What an optimal T2′ certificate looks like

Example 1: methylborane, in 6-31G

Methylborane (CH₅B, SMILES CB). Its nuclei are fixed at these points, in Å:
C 0.683 0.01 0
B −0.882 0.014 0
H3 1.13 0.461 0.883
H4 0.999 −1.036 0
H5 1.13 0.461 −0.883
H6 −1.472 −0.006 1.01
H7 −1.472 −0.006 −1.01
We keep 12 electrons in 26 localized RHF/6-31G orbitals, and freeze 4 core electrons. Filled in Hartree–Fock: 1 = σ(C–B), 2 = σ(C–H3), 3 = σ(C–H4), 4 = σ(C–H5), 5 = σ(B–H6), 6 = σ(B–H7). Empty: 7 = σ*(C–B), 8 = σ*(C–H3), 9 = σ*(C–H4), 10 = σ*(C–H5), 11 = p(B), 12 = σ*(B–H6), 13 = σ*(B–H7). Outer (empty, and beyond the valence shells): 14–17 = s, px, py, pz on C; 18–21 = s, px, py, pz on B; 22 = s on H3; 23 = s on H4; 24 = s on H5; 25 = s on H6; 26 = s on H7.

H is the Hamiltonian in these orbitals, defined by its integrals rounded to doubles, and E₀ is its lowest singlet energy, in this finite basis and not the continuum. Energies are in millihartree, measured from the Hartree–Fock energy, rounded to −65.41599 hartree. Hartree–Fock means the solution that our iterations reach, which need not be the lowest. Bounds are proved, rounding errors included, and other numbers are only computed. The bounds are rounded outwards, and the windows between them come from the printed numbers. A solve can stop short of its optimum, usually by under 0.1 millihartree, so two solves of the same program can differ slightly.

A lower bound L comes from a semidefinite program that writes H − L as a sum of squares, plus terms that vanish at this electron number and spin. The P, Q and G conditions supply the squares O†O in which O is a sum of terms a_p a_q (P), of terms a†_p a†_q (Q), or of terms a†_p a_q and a constant (G). The T2′ condition supplies (C + u)†(C + u) + (C + v)(C + v)†, whose three-body parts cancel. Here C is a sum of cubic terms a†_p a_q a_r, and u and v are sums of single annihilators. We use the doublet part of T2′, in which C has spin ½ and is a sum of terms E_pq a_r, where E_pq = a†_p↑ a_q↑ + a†_p↓ a_q↓. The dual program minimizes the energy over one- and two-electron density matrices that give the vanishing terms a zero mean and no allowed square a negative one. No real state need have these relaxed density matrices. A square's mean is a quadratic form in its coefficients, so each condition says that this form's matrix has no negative eigenvalue. To write it, we normal-order the terms with respect to Hartree–Fock, and count distinct products of spin-orbital operators as orthonormal.

An upper bound comes from a trial state, for which we try two or more choices of orbitals and starting point, suggested by a rough solve with T2′, and keep the most promising. Apart from the bound, we compute the state's second-order perturbation correction, from a random sample of its terms if there are too many to sum. After the rough solve, each solve starts near the trial state's density matrices or from an earlier solution, so a relaxed value that hardly affects the lower bound can stay too close to the trial state's.

A selected-CI trial state of about 1 million determinants in localized orbitals gives E₀ ≤ −173.8, and second-order perturbation theory would lower its energy by 0.79. P, Q and G give E₀ ≥ −222.9, so the window between the bounds is 49.1 wide. Adding T2′ gives E₀ ≥ −175.9, a window of 2.1.

Where the energy is. The pair energy of two occupied orbitals is the mean of the terms of H that move an electron from each into the empty orbitals.
pair (a selection) | in the trial state | relaxed, with P, Q and G | relaxed, with T2′ too
1,1: σ(C–B), σ(C–B) | −13.1 | −18.6 | −13.3
1,3: σ(C–B), σ(C–H4) | −8.7 | −11.6 | −8.9
1,4: σ(C–B), σ(C–H5) | −7.7 | −10.1 | −7.9
2,2: σ(C–H3), σ(C–H3) | −18.4 | −23.0 | −18.5
3,3: σ(C–H4), σ(C–H4) | −18.5 | −23.1 | −18.6
3,4: σ(C–H4), σ(C–H5) | −7.8 | −9.9 | −7.9
5,5: σ(B–H6), σ(B–H6) | −18.0 | −22.0 | −18.2

Where the slack is. The certificate isn't unique, since a conserved quantity such as N̂ times an annihilator can be moved between C and u and v. We move all of those out of C, which makes its coefficients traceless. A block's weight is the sum of its squared coefficients, its rank counts its orthogonal squares that weigh over 1 millihartree, and its slack is the mean of its squares in the trial state. The slacks add up to the window, apart from rounding. A spin multiplet of squares counts once in the rank, and in full in the weight. With T2′, the ranks can depend on how many squares our solver starts with, and need not be what the optimum requires. With P, Q and G alone:
block | rank | weight | slack
singlet P | 210 | 18000 | 6.01
triplet P | 164 | 33000 | 8.24
singlet Q | 12 | 1300 | 3.23
triplet Q | 0 | under 1 | 0.00
singlet G | 121 | 23000 | 23.48
triplet G | 71 | 12000 | 7.98
With T2′:
block | rank | weight | slack
singlet P | 96 | 8200 | 0.05
triplet P | 73 | 6100 | 0.01
singlet Q | 2 | 140 | 0.03
triplet Q | 0 | under 1 | 0.00
singlet G | 15 | 1400 | 0.18
triplet G | 8 | 190 | 0.00
T2′ | 29 | 33000 | 1.67

Dressed annihilators. The Hartree–Fock state is annihilated by a_s if s is empty and by a†_s if s is filled. So call a_s the leading term of s, in u if s is empty and in v if it is filled. Let Z be the Gram matrix of the T2′ squares' coefficients, shared equally between the two spins, and let W be its block on the leading terms. Column s of Z W⁻¹ defines a square τ_s with the coefficient 1 on the leading term of s and 0 on the other leading terms. With no repulsion, W could be f − μ on the empty orbitals and μ − f on the filled ones, for the Fock matrix f and a Fermi level μ. The table compares them, for the valence orbitals and one outer orbital of each type. It then gives, in thousandths, the trial state's mean of the leading term's square alone (n_s or 1 − n_s, for one spin), its mean of τ_s, and the mean of τ_s at the relaxed density matrices of P, Q and G, where a negative value is a violation. We start the solver with each W_ss near |f_ss − μ|. We stop it once the bound has settled, so a W_ss that hardly affects the bound can still be well off its optimal value.
orbital (a selection) | f_ss | W_ss | leading term alone | τ_s | τ_s, relaxed
1 σ(C–B) | −630 | 332 | 15.2 | 0.29 | −7.5
2 σ(C–H3) | −640 | 372 | 14.8 | 0.21 | −5.3
3 σ(C–H4) | −644 | 378 | 15.9 | 0.23 | −7.7
4 σ(C–H5) | −640 | 372 | 14.8 | 0.21 | −5.3
5 σ(B–H6) | −561 | 305 | 13.6 | 0.20 | −3.6
6 σ(B–H7) | −561 | 305 | 13.6 | 0.20 | −3.6
7 σ*(C–B) | 634 | 472 | 10.7 | 0.11 | −6.1
8 σ*(C–H3) | 656 | 493 | 11.1 | 0.09 | −3.6
9 σ*(C–H4) | 633 | 466 | 11.1 | 0.09 | −3.3
10 σ*(C–H5) | 656 | 493 | 11.1 | 0.09 | −3.6
11 p(B) | 158 | 33 | 6.3 | 0.41 | −4.6
12 σ*(B–H6) | 699 | 546 | 8.8 | 0.07 | −3.1
13 σ*(B–H7) | 699 | 546 | 8.8 | 0.07 | −3.1
14 outer s(C) | 1413 | 1244 | 0.7 | 0.02 | −0.1
15 outer px(C) | 810 | 691 | 2.3 | 0.04 | −0.7
18 outer s(B) | 714 | 600 | 1.3 | 0.03 | −0.1
19 outer px(B) | 575 | 485 | 2.0 | 0.05 | −0.4
22 outer s(H3) | 909 | 768 | 1.4 | 0.02 | 0.0

Off the diagonal:
orbitals (a selection) | f_st | W_st
1,3 (occupied) | −114 | 100
1,2 (occupied) | −103 | 91
2,4 (occupied) | −99 | 90
2,3 (occupied) | −97 | 87
12,25 (empty) | 411 | 344
8,22 (empty) | 410 | 343
9,23 (empty) | 405 | 337
7,15 (empty) | 192 | 150

Double excitations. If the state has the amplitude t on the excitation i↑ j↓ → a↑ b↓, then to first order τ_a needs the term −t E_bj a_i and τ_i the term t E_jb a_a, in order to vanish on it. First-order perturbation theory with the diagonal of f gives t = −(ai|bj)/Δ, where Δ = f_aa + f_bb − f_ii − f_jj. The trial state's counterpart is ⟨a†_a↑ a†_b↓ a_j↓ a_i↑⟩.
i,j → a,b (a selection) | (ai|bj) | Δ | first-order t | trial state | coefficient in τ_a | in τ_i
1,1 → 7,7: σ(C–B), σ(C–B) → σ*(C–B), σ*(C–B) | 129 | 2528 | −0.051 | −0.065 | 0.065 | −0.056
1,1 → 11,11: σ(C–B), σ(C–B) → p(B), p(B) | 24 | 1576 | −0.015 | −0.017 | 0.017 | −0.019
1,1 → 15,15: σ(C–B), σ(C–B) → outer px(C), outer px(C) | 35 | 2880 | −0.012 | −0.012 | 0.014 | −0.010
1,3 → 7,9: σ(C–B), σ(C–H4) → σ*(C–B), σ*(C–H4) | 44 | 2541 | −0.017 | −0.018 | 0.019 | −0.014
1,3 → 7,11: σ(C–B), σ(C–H4) → σ*(C–B), p(B) | 28 | 2066 | −0.014 | −0.018 | 0.018 | −0.015
1,4 → 7,10: σ(C–B), σ(C–H5) → σ*(C–B), σ*(C–H5) | 44 | 2560 | −0.017 | −0.018 | 0.019 | −0.014
1,5 → 11,11: σ(C–B), σ(B–H6) → p(B), p(B) | 14 | 1507 | −0.009 | −0.013 | 0.011 | −0.012
2,3 → 8,9: σ(C–H3), σ(C–H4) → σ*(C–H3), σ*(C–H4) | 41 | 2573 | −0.016 | −0.018 | 0.018 | −0.010
3,3 → 9,9: σ(C–H4), σ(C–H4) → σ*(C–H4), σ*(C–H4) | 155 | 2554 | −0.061 | −0.083 | 0.081 | −0.063
3,3 → 11,11: σ(C–H4), σ(C–H4) → p(B), p(B) | 17 | 1604 | −0.011 | −0.014 | 0.018 | −0.015
3,3 → 16,16: σ(C–H4), σ(C–H4) → outer py(C), outer py(C) | 35 | 2930 | −0.012 | −0.012 | 0.013 | −0.011
3,3 → 23,23: σ(C–H4), σ(C–H4) → outer s(H4), outer s(H4) | 73 | 3104 | −0.024 | −0.026 | 0.023 | −0.019
4,2 → 8,10: σ(C–H5), σ(C–H3) → σ*(C–H3), σ*(C–H5) | 15 | 2592 | −0.006 | −0.012 | 0.011 | −0.009
4,3 → 9,10: σ(C–H5), σ(C–H4) → σ*(C–H4), σ*(C–H5) | 15 | 2573 | −0.006 | −0.012 | 0.011 | −0.010
4,4 → 10,10: σ(C–H5), σ(C–H5) → σ*(C–H5), σ*(C–H5) | 157 | 2592 | −0.061 | −0.083 | 0.079 | −0.065
4,4 → 24,24: σ(C–H5), σ(C–H5) → outer s(H5), outer s(H5) | 75 | 3098 | −0.024 | −0.026 | 0.025 | −0.019
5,5 → 11,11: σ(B–H6), σ(B–H6) → p(B), p(B) | 34 | 1438 | −0.024 | −0.026 | 0.016 | −0.030
5,5 → 12,12: σ(B–H6), σ(B–H6) → σ*(B–H6), σ*(B–H6) | 142 | 2520 | −0.056 | −0.079 | 0.073 | −0.062
5,5 → 25,25: σ(B–H6), σ(B–H6) → outer s(H6), outer s(H6) | 76 | 2994 | −0.025 | −0.030 | 0.030 | −0.019
5,6 → 11,11: σ(B–H6), σ(B–H7) → p(B), p(B) | 17 | 1438 | −0.012 | −0.017 | 0.011 | −0.015

Other terms. These are the largest coefficients of E_pq a_r in some of the τ_s. Before each we give the integral (sr|pq), to which its product with a†_s contributes.

τ_3, led by σ(C–H4):
p,q,r | (sr|pq) | coefficient
23,23,3: outer s(H4), outer s(H4), σ(C–H4) | 487 | −0.21
23,9,23: outer s(H4), σ*(C–H4), outer s(H4) | −74 | 0.18
9,9,3: σ*(C–H4), σ*(C–H4), σ(C–H4) | 619 | −0.18
23,23,9: outer s(H4), outer s(H4), σ*(C–H4) | −117 | 0.18
23,9,9: outer s(H4), σ*(C–H4), σ*(C–H4) | −34 | 0.15
3,3,3: σ(C–H4), σ(C–H4), σ(C–H4) | 654 | −0.10
9,9,11: σ*(C–H4), σ*(C–H4), p(B) | 62 | −0.09
9,23,3: σ*(C–H4), outer s(H4), σ(C–H4) | 122 | −0.09

τ_5, led by σ(B–H6):
p,q,r | (sr|pq) | coefficient
25,25,5: outer s(H6), outer s(H6), σ(B–H6) | 486 | −0.28
12,12,5: σ*(B–H6), σ*(B–H6), σ(B–H6) | 592 | −0.20
25,25,12: outer s(H6), outer s(H6), σ*(B–H6) | −127 | 0.18
25,12,25: outer s(H6), σ*(B–H6), outer s(H6) | −74 | 0.17
5,5,5: σ(B–H6), σ(B–H6), σ(B–H6) | 632 | −0.14
25,12,12: outer s(H6), σ*(B–H6), σ*(B–H6) | −54 | 0.13
12,25,5: σ*(B–H6), outer s(H6), σ(B–H6) | 115 | −0.12
25,5,25: outer s(H6), σ(B–H6), outer s(H6) | 76 | −0.10

τ_12, led by σ*(B–H6):
p,q,r | (sr|pq) | coefficient
12,5,5: σ*(B–H6), σ(B–H6), σ(B–H6) | 142 | 0.07
5,5,12: σ(B–H6), σ(B–H6), σ*(B–H6) | 592 | 0.07
25,25,5: outer s(H6), outer s(H6), σ(B–H6) | −127 | −0.06
25,5,25: outer s(H6), σ(B–H6), outer s(H6) | −74 | −0.06
5,5,6: σ(B–H6), σ(B–H6), σ(B–H7) | 29 | 0.06
25,25,6: outer s(H6), outer s(H6), σ(B–H7) | 23 | 0.05
5,5,5: σ(B–H6), σ(B–H6), σ(B–H6) | −56 | −0.05
12,5,12: σ*(B–H6), σ(B–H6), σ*(B–H6) | −54 | −0.05

How the squares rebuild H. The term a†_s↑ a†_p↓ a_q↓ a_r↑ has the coefficient (sr|pq) in H. The T2′ squares supply it through products of a cubic term with a single operator from u or v, which can carry any of the four indices, and through products of two cubic terms. Up to rounding, the parts in each row add up to the integral.
integral (a selection) | value | single s | single r | single p | single q | two cubic terms | P | Q and G
(1,2|7,2) | 15 | 0 | 4 | 4 | 5 | 1 | 0 | 1
(1,3|14,16) | −19 | −9 | −4 | 0 | −1 | −3 | 0 | 0
(2,3|8,9) | 16 | 5 | 6 | 1 | 2 | 2 | 0 | 0
(2,4|2,4) | 18 | −1 | −1 | −1 | −1 | −3 | 1 | 23
(2,22|8,22) | −74 | −13 | −21 | 1 | −25 | 3 | −16 | −1
(3,4|3,4) | 19 | 0 | 0 | 0 | 0 | −2 | 1 | 21
(3,9|3,9) | 155 | 24 | 40 | 24 | 40 | −1 | 14 | 15
(3,23|9,23) | −74 | −13 | −20 | 0 | −24 | 2 | −17 | −1
(4,10|4,10) | 157 | 24 | 42 | 24 | 42 | −2 | 13 | 15
(9,23|9,23) | 84 | −1 | −16 | −1 | −16 | −4 | 121 | 0
(11,20|11,20) | 86 | 0 | 9 | 0 | 9 | 7 | 57 | 3

Example 2: methylborane with its B–H7 bond stretched to 2.00 Å, in 6-31G

The definitions and methods carry over from above, with every symbol now referring to this example.

Methylborane (CH₅B, SMILES CB), with its B–H7 bond stretched from 1.17 to 2.00 Å. Its nuclei are fixed at these points, in Å:
C 0.01 −0.017 −0.71
B 0.015 −0.079 0.853
H3 0.459 −0.882 −1.192
H4 −1.036 −0.002 −1.025
H5 0.463 0.882 −1.122
H6 −0.006 −1.111 1.403
H7 −0.014 1.607 1.93
We keep 12 electrons in 26 localized RHF/6-31G orbitals, and freeze 4 core electrons. Filled in Hartree–Fock: 1 = σ(C–B), 2 = σ(C–H3), 3 = σ(C–H4), 4 = σ(C–H5), 5 = σ(B–H6), 6 = σ(B–H7). Empty: 7 = σ*(C–B), 8 = σ*(C–H3), 9 = σ*(C–H4), 10 = σ*(C–H5), 11 = p(B), 12 = σ*(B–H6), 13 = σ*(B–H7). Outer (empty, and beyond the valence shells): 14–17 = s, px, py, pz on C; 18–21 = s, px, py, pz on B; 22 = s on H3; 23 = s on H4; 24 = s on H5; 25 = s on H6; 26 = s on H7.

Energies are in millihartree, measured from the Hartree–Fock energy, rounded to −65.31322 hartree.

A selected-CI trial state of about 1 million determinants in localized orbitals gives E₀ ≤ −193.9, and second-order perturbation theory would lower its energy by 1.0. P, Q and G give E₀ ≥ −246.5, so the window between the bounds is 52.6 wide. Adding T2′ gives E₀ ≥ −196.4, a window of 2.5.

Where the energy is.
pair (a selection) | in the trial state | relaxed, with P, Q and G | relaxed, with T2′ too
1,1: σ(C–B), σ(C–B) | −13.3 | −19.4 | −13.6
1,2: σ(C–B), σ(C–H3) | −7.7 | −10.3 | −7.8
1,3: σ(C–B), σ(C–H4) | −8.6 | −11.7 | −8.8
2,2: σ(C–H3), σ(C–H3) | −18.2 | −23.2 | −18.4
2,3: σ(C–H3), σ(C–H4) | −7.8 | −10.3 | −8.0
3,3: σ(C–H4), σ(C–H4) | −18.4 | −23.3 | −18.6
4,4: σ(C–H5), σ(C–H5) | −18.3 | −23.1 | −18.5
5,5: σ(B–H6), σ(B–H6) | −18.2 | −23.0 | −18.4
6,6: σ(B–H7), σ(B–H7) | −34.6 | −36.4 | −34.8

Where the slack is. With P, Q and G alone:
block | rank | weight | slack
singlet P | 211 | 18000 | 6.43
triplet P | 164 | 31000 | 6.91
singlet Q | 12 | 1200 | 3.38
triplet Q | 0 | under 1 | 0.00
singlet G | 122 | 22000 | 26.73
triplet G | 71 | 12000 | 9.03
With T2′:
block | rank | weight | slack
singlet P | 96 | 7800 | 0.06
triplet P | 71 | 5200 | 0.01
singlet Q | 2 | 130 | 0.04
triplet Q | 0 | under 1 | 0.00
singlet G | 14 | 1400 | 0.21
triplet G | 8 | 150 | 0.00
T2′ | 29 | 33000 | 2.06

Dressed annihilators.
orbital (a selection) | f_ss | W_ss | leading term alone | τ_s | τ_s, relaxed
1 σ(C–B) | −673 | 329 | 15.8 | 0.38 | −11.1
2 σ(C–H3) | −665 | 357 | 15.0 | 0.28 | −7.4
3 σ(C–H4) | −663 | 357 | 16.0 | 0.29 | −9.5
4 σ(C–H5) | −656 | 349 | 14.9 | 0.27 | −6.9
5 σ(B–H6) | −608 | 304 | 14.5 | 0.28 | −6.2
6 σ(B–H7) | −374 | 126 | 62.6 | 0.63 | 0.8
7 σ*(C–B) | 605 | 484 | 11.1 | 0.15 | −6.6
8 σ*(C–H3) | 633 | 509 | 11.4 | 0.11 | −3.6
9 σ*(C–H4) | 614 | 486 | 11.1 | 0.11 | −3.1
10 σ*(C–H5) | 636 | 512 | 11.2 | 0.11 | −3.4
11 p(B) | 132 | 45 | 7.2 | 0.48 | −4.8
12 σ*(B–H6) | 660 | 547 | 9.6 | 0.10 | −3.5
13 σ*(B–H7) | 228 | 166 | 58.1 | 0.36 | −8.0
14 outer s(C) | 1393 | 1261 | 0.7 | 0.02 | −0.1
15 outer px(C) | 803 | 713 | 2.1 | 0.04 | −0.6
18 outer s(B) | 720 | 627 | 1.5 | 0.04 | −0.2
19 outer px(B) | 612 | 511 | 0.3 | 0.02 | −0.2
22 outer s(H3) | 890 | 784 | 1.4 | 0.03 | 0.0

Off the diagonal:
orbitals (a selection) | f_st | W_st
1,3 (occupied) | −115 | 100
1,4 (occupied) | −105 | 93
1,2 (occupied) | −102 | 89
2,3 (occupied) | −98 | 87
8,22 (empty) | 406 | 338
12,25 (empty) | 404 | 335
9,23 (empty) | 402 | 335
13,26 (empty) | 210 | 155

Double excitations.
i,j → a,b (a selection) | (ai|bj) | Δ | first-order t | trial state | coefficient in τ_a | in τ_i
1,1 → 7,7: σ(C–B), σ(C–B) → σ*(C–B), σ*(C–B) | 129 | 2556 | −0.050 | −0.064 | 0.064 | −0.055
1,1 → 11,11: σ(C–B), σ(C–B) → p(B), p(B) | 27 | 1610 | −0.017 | −0.020 | 0.020 | −0.022
1,3 → 7,9: σ(C–B), σ(C–H4) → σ*(C–B), σ*(C–H4) | 43 | 2555 | −0.017 | −0.018 | 0.019 | −0.014
1,4 → 7,10: σ(C–B), σ(C–H5) → σ*(C–B), σ*(C–H5) | 43 | 2570 | −0.017 | −0.018 | 0.019 | −0.014
2,2 → 8,8: σ(C–H3), σ(C–H3) → σ*(C–H3), σ*(C–H3) | 156 | 2596 | −0.060 | −0.082 | 0.078 | −0.062
2,2 → 22,22: σ(C–H3), σ(C–H3) → outer s(H3), outer s(H3) | 73 | 3110 | −0.023 | −0.026 | 0.023 | −0.018
3,3 → 9,9: σ(C–H4), σ(C–H4) → σ*(C–H4), σ*(C–H4) | 155 | 2554 | −0.061 | −0.082 | 0.081 | −0.062
3,3 → 23,23: σ(C–H4), σ(C–H4) → outer s(H4), outer s(H4) | 72 | 3116 | −0.023 | −0.025 | 0.023 | −0.018
4,4 → 10,10: σ(C–H5), σ(C–H5) → σ*(C–H5), σ*(C–H5) | 157 | 2584 | −0.061 | −0.083 | 0.079 | −0.063
4,4 → 24,24: σ(C–H5), σ(C–H5) → outer s(H5), outer s(H5) | 73 | 3112 | −0.023 | −0.026 | 0.024 | −0.018
5,5 → 11,11: σ(B–H6), σ(B–H6) → p(B), p(B) | 39 | 1480 | −0.026 | −0.030 | 0.018 | −0.034
5,5 → 12,12: σ(B–H6), σ(B–H6) → σ*(B–H6), σ*(B–H6) | 143 | 2536 | −0.056 | −0.078 | 0.072 | −0.060
5,5 → 25,25: σ(B–H6), σ(B–H6) → outer s(H6), outer s(H6) | 72 | 3042 | −0.024 | −0.028 | 0.027 | −0.018
5,6 → 11,11: σ(B–H6), σ(B–H7) → p(B), p(B) | 14 | 1246 | −0.011 | −0.019 | 0.014 | −0.018
6,6 → 8,13: σ(B–H7), σ(B–H7) → σ*(C–H3), σ*(B–H7) | −8 | 1609 | 0.005 | 0.019 | −0.019 | 0.022
6,6 → 12,13: σ(B–H7), σ(B–H7) → σ*(B–H6), σ*(B–H7) | 10 | 1636 | −0.006 | −0.022 | 0.018 | −0.027
6,6 → 13,13: σ(B–H7), σ(B–H7) → σ*(B–H7), σ*(B–H7) | 141 | 1204 | −0.117 | −0.217 | 0.206 | −0.218

Other terms.

τ_2, led by σ(C–H3):
p,q,r | (sr|pq) | coefficient
22,22,2: outer s(H3), outer s(H3), σ(C–H3) | 489 | −0.24
22,8,22: outer s(H3), σ*(C–H3), outer s(H3) | −74 | 0.20
8,8,2: σ*(C–H3), σ*(C–H3), σ(C–H3) | 628 | −0.20
22,22,8: outer s(H3), outer s(H3), σ*(C–H3) | −115 | 0.18
22,8,8: outer s(H3), σ*(C–H3), σ*(C–H3) | −33 | 0.16
2,2,2: σ(C–H3), σ(C–H3), σ(C–H3) | 669 | −0.12
8,22,2: σ*(C–H3), outer s(H3), σ(C–H3) | 125 | −0.10
6,6,2: σ(B–H7), σ(B–H7), σ(C–H3) | 174 | 0.08

τ_3, led by σ(C–H4):
p,q,r | (sr|pq) | coefficient
23,23,3: outer s(H4), outer s(H4), σ(C–H4) | 486 | −0.22
9,9,3: σ*(C–H4), σ*(C–H4), σ(C–H4) | 620 | −0.20
23,9,23: outer s(H4), σ*(C–H4), outer s(H4) | −73 | 0.18
23,23,9: outer s(H4), outer s(H4), σ*(C–H4) | −117 | 0.17
23,9,9: outer s(H4), σ*(C–H4), σ*(C–H4) | −34 | 0.14
3,3,3: σ(C–H4), σ(C–H4), σ(C–H4) | 655 | −0.11
9,23,3: σ*(C–H4), outer s(H4), σ(C–H4) | 123 | −0.10
9,9,11: σ*(C–H4), σ*(C–H4), p(B) | 63 | −0.10

How the squares rebuild H.
integral (a selection) | value | single s | single r | single p | single q | two cubic terms | P | Q and G
(1,3|1,3) | 22 | 4 | −1 | 4 | −1 | −1 | 1 | 17
(2,3|2,3) | 19 | 0 | 0 | 0 | 0 | −3 | 1 | 23
(2,4|2,10) | 17 | 5 | 0 | 5 | 6 | 2 | 0 | 0
(2,8|2,8) | 156 | 22 | 43 | 22 | 43 | −2 | 13 | 16
(3,4|9,4) | 18 | 0 | 5 | 6 | 6 | 2 | 0 | 0
(4,10|4,10) | 157 | 22 | 43 | 22 | 43 | −2 | 14 | 16
(6,13|26,13) | −78 | −21 | −8 | −17 | −3 | −7 | −21 | −1
(6,26|13,26) | −74 | −4 | −39 | 0 | −36 | 1 | 3 | 0
(11,19|11,19) | 86 | 0 | 15 | 0 | 15 | 5 | 48 | 3
(13,26|13,26) | 95 | 1 | 39 | 1 | 39 | 1 | 13 | 0